Electron capture from Li²⁺ (n = 1) into Na¹⁰⁺ (n = 3)

An electron in ℝ³ has H = −½Δ − 11/r_A − 3/r_B in atomic units, with A and B fixed R apart. In ξ = (r_A+r_B)/R and η = (r_B−r_A)/R, the level 3dσ of NaLi¹³⁺ has axial angular momentum m = 0, no node in ξ and 2 nodes in η, and 4fσ has one more in η (the names are those of the united atom). How close do their energies E come for 2.5 ≤ R ≤ 4?

Bounds are rounded outwards (lower ones down, upper ones up). Percentages and the tables' bounds on the gap come from the printed numbers.

A's n = 3 parabolic state with n₁ = 0, n₂ = 2 has E ≈ −121/18 − 3/R − 27/(11R²) − 216/(121R³), and B's n = 1 state with n₂ = 0 has E ≈ −9/2 − 11/R. To order 1/R these uncertified curves meet at 8/(20/9) = 3.60, and with all their terms at 3.17. Their combinations have 2 + 0 = 2 or 3 nodes in η.

With E = −2p²/R², 2r_Ar_B(H−E) is the sum of X = −∂(ξ²−1)∂ + p²(ξ²−1) − 14Rξ on ξ > 1 and Y = −∂(1−η²)∂ + p²(1−η²) − 8Rη on |η| < 1. Both levels use X's lowest eigenvalue α, with Y's third or fourth β. Those never coincide, so 3dσ and 4fσ can't cross. As α + β grows with p and vanishes at a level, the level is above a trial energy exactly when α + β > 0 there. On Laguerre and Legendre series, X and Y are diagonal plus a sum of squares. Dropping the squares beyond a cut gives exact floors under α and β, and zeroing the coefficients beyond it gives ceilings.
At R = 3.3 and p = 6.55, 3dσ has α ≤ −35.9 and β ≤ 35.6, so α + β ≤ −0.3, and 4fσ has α ≥ −35.91 and β ≥ 36.02, so α + β ≥ 0.11. In Y, 42.90(1−η²) − 26.40η crests at η = −0.31 with the value 47.0, 11.4 above 3dσ's β ≈ 35.6, so the electron has to tunnel from B to A.

At 3.3, cuts at N Laguerre and L Legendre terms give:
N | L | 3dσ | 4fσ | apart by at least | time
2 | 5 | [−44.4, −7.8] | [−20.7, −5.9] | overlap | 10 ms
2 | 7 | [−15.3, −7.8] | [−8.8, −7.1] | overlap | 10 ms
2 | 9 | [−8.50, −7.91] | [−7.88, −7.78] | 0.03 | 10 ms
2 | 11 | [−7.993, −7.962] | [−7.849, −7.827] | 0.113 | 10 ms
3 | 13 | [−7.967, −7.966] | [−7.830, −7.829] | 0.136 | 10 ms

From 2.5 to 4 the two trade places. The last column has each one's probability (uncertified) of being on B's side of the crest in Y's potential.
R | 3dσ | 4fσ | gap ≤ | on B
2.5 | [−9.09, −9.08] | [−8.31, −8.30] | 0.79 | 0.78, 0.22
2.7 | [−8.73, −8.72] | [−8.20, −8.19] | 0.54 | 0.78, 0.22
3.1 | [−8.16, −8.15] | [−7.97, −7.96] | 0.20 | 0.62, 0.38
3.3 | [−7.9661, −7.9660] | [−7.8299, −7.8298] | 0.137 | 0.25, 0.75
3.5 | [−7.85, −7.84] | [−7.67, −7.66] | 0.19 | 0.04, 0.95
4 | [−7.67, −7.66] | [−7.27, −7.26] | 0.41 | <0.01, >0.99

A table says nothing between its rows, but the product RE falls as R grows, by the virial theorem. So on a stretch [x, y] the gap is at least (y × 4fσ's floor at y − x × 3dσ's ceiling at x)/y. For instance,
on [3.85, 4], (3.85×7.71 − 4×7.27)/4 ≥ 0.150;
on [3.73, 3.85], (3.73×7.75 − 3.85×7.38)/3.85 ≥ 0.128;
on [3.634, 3.73], (3.634×7.79 − 3.73×7.47)/3.73 ≥ 0.119;
on [3.316, 3.344], (3.316×7.954 − 3.344×7.795)/3.344 ≥ 0.0923;
on [3.289, 3.316], (3.289×7.974 − 3.316×7.818)/3.316 ≥ 0.0910;
on [3.263, 3.289], (3.263×7.994 − 3.289×7.839)/3.289 ≥ 0.0918;
on [2.65, 2.82], (2.65×8.8 − 2.82×8.13)/2.82 ≥ 0.139;
on [2.5, 2.65], (2.5×9.08 − 2.65×8.23)/2.65 ≥ 0.336.
22 stretches prove a gap of at least 0.0800, 52 stretches (0.7 s) prove 0.125, and 125 stretches (1.8 s) prove 0.134. So the least gap is in [0.134, 0.137], which fixes it to 2.2%; its top end is 3.0% of Li²⁺'s n = 1 binding energy.

The slopes of the two series differ by 8/R² − 4.91/R³ − 5.36/R⁴ = 0.553 at R = 3.30. With that, Landau–Zener theory (no bound) gives even odds of capture in one passage at the radial speed π(0.137)²/(2 ln 2 × 0.553) = 0.077.